A four-state model of the dipole moment μ_z of GaI, bounded by hand

GaI has a bond of 2.62 Å, with z pointing from Ga to I. Take the Coulomb Hamiltonian Ĥ of 8 electrons (48 more are frozen) in 7 orbitals: 11σ² 6π⁴ 12σ² of Hartree–Fock (RHF) in def2-TZVP (whose core potential replaces a further 28 electrons, not counted in the labels), and the span of their 3 most occupied MP2 natural virtuals. A is the dipole moment μ_z, Σqz over all charges q, about the centre of nuclear charge (in D).

Keep only the RHF determinant Φ and the normalized parts 6π 12σ → 7π 13σ of ĤΦ, 12σ → 13σ of AΦ and 6π² → 7π² of ĤΦ. In that order, rounding defines a finite model. With rows separated by semicolons, the energy above Φ's, in 0.01 Eh, is
H = [0, 9, 0, 9; 9, 81, −2, 9; 0, −2, 41, 0; 9, 9, 0, 84],
and A = −2.928 + 0.1B, with
B = [0, 0, 75, 0; 0, 20, 64, 0; 75, 64, −37, 0; 0, 0, 0, 115].
Enclose ⟨B⟩ in the lowest eigenvector ψ of H, whose eigenvalue is E₀. Bounds are rounded outwards.

The bounds on s² and 2sΔ, and the second proof's energy U, are rounded up before they are used. Widths and the percentage come from the printed numbers.

Without its first row and column, H has Gershgorin discs that start at 81 − 2 − 9 = 70, 41 − 2 = 39 and 84 − 9 = 75. By interlacing, its second eigenvalue is at least β = 39. The discs of B give −176 ≤ B ≤ 115. A trial vector with mean energy U and variance σ² is within an angle of ψ whose sine s obeys s² ≤ σ²/(σ² + (β − U)²). If B has mean b and variance Δ² in it, splitting ψ along and across it gives b − 2sΔ − s²(b + 176) ≤ ⟨B⟩ ≤ b + 2sΔ + s²(115 − b).

Φ itself has U = b = 0, σ² = 9² + 9² = 162 and Δ² = 75² = 5625. So s² ≤ 162/(162 + 39²) ≈ 0.0963, 2sΔ ≤ 46.6, and ⟨B⟩ lies in [−64, 58].

First-order perturbation theory gives (1, −9/81, 0/41, −9/84), and 20 times that rounds to v = (20, −2, 0, −2). Then v·v = 408, Hv = (−36, 0, 4, −6) and Bv = (0, −40, 1372, −230), so U = −708/408 ≈ −1.735294, σ² = 1348/408 − U² ≈ 0.29268, b = 540/408 ≈ 1.324 and Δ² = 1936884/408 − b² ≈ 4746. So s² ≤ 0.29268/(0.29268 + 40.735²) ≈ 0.000177, 2sΔ ≤ 1.84, and ⟨B⟩ lies in [−0.6, 3.2].

Correcting each entry but the first by its residual over H_ii − U gives (20, −2 + 3.5/82.7, −4/42.7, −2 + 9.5/85.7), and 5 times that rounds to v = (100, −10, 0, −9). Then v·v = 10181, Hv = (−171, 9, 20, 54) and Bv = (0, −200, 6860, −1035), so U = −17676/10181 ≈ −1.736175, σ² = 32638/10181 − U² ≈ 0.19147, b = 11315/10181 ≈ 1.111 and Δ² = 48170825/10181 − b² ≈ 4730. So s² ≤ 0.19147/(0.19147 + 40.736²) ≈ 0.000116, 2sΔ ≤ 1.49, and ⟨B⟩ lies in [−0.4, 2.7].

A second proof needs no gap. If H + λB − L is positive, its mean in ψ gives λ⟨B⟩ ≥ L − E₀ ≥ L − U, with U = −1.7361 from the last v. Each L is just under the lowest eigenvalue of H + λB, found numerically, at the best of 12 round λ of each sign. For λ = 0.005 and L = −1.7389 that matrix is [1.7389, 9, 0.375, 9; 9, 82.8389, −1.68, 9; 0.375, −1.68, 42.5539, 0; 9, 9, 0, 86.3139]. Eliminating from the last row up, exactly but shown rounded, leaves [0.80046, 8.06156, 0.375; 8.06156, 81.90046, −1.68; 0.375, −1.68, 42.5539], then [0.79716, 8.07637; 8.07637, 81.83414], and finally 0.79716 − 8.07637²/81.83414 ≈ 9×10⁻⁵. All pivots are positive, so ⟨B⟩ ≥ (−1.7389 + 1.7361)/0.005 = −0.56.

For λ = −0.005 and L = −1.7447 that matrix is [1.7447, 9, −0.375, 9; 9, 82.6447, −2.32, 9; −0.375, −2.32, 42.9297, 0; 9, 9, 0, 85.1697]. Eliminating from the last row up, exactly but shown rounded, leaves [0.79366, 8.04896, −0.375; 8.04896, 81.69366, −2.32; −0.375, −2.32, 42.9297], then [0.79038, 8.02869; 8.02869, 81.56828], and finally 0.79038 − 8.02869²/81.56828 ≈ 0.0001. All pivots are positive, so ⟨B⟩ ≤ (−1.7447 + 1.7361)/(−0.005) = 1.72.

The second proof's interval is 1.4 times narrower than the first proof's best. Together they put ⟨B⟩ in [−0.4, 1.72], and this model's ⟨A⟩ in [−2.968, −2.756] D. Diagonalization (uncertified) gives E₀ = −1.7389, a second eigenvalue of 40.9 against β = 39, and ⟨B⟩ = 0.579, of whose size the width is 366%. With all ¹A₁ states of these orbitals, ⟨A⟩ would be −2.52; the bounds cover neither the truncation nor the rounding.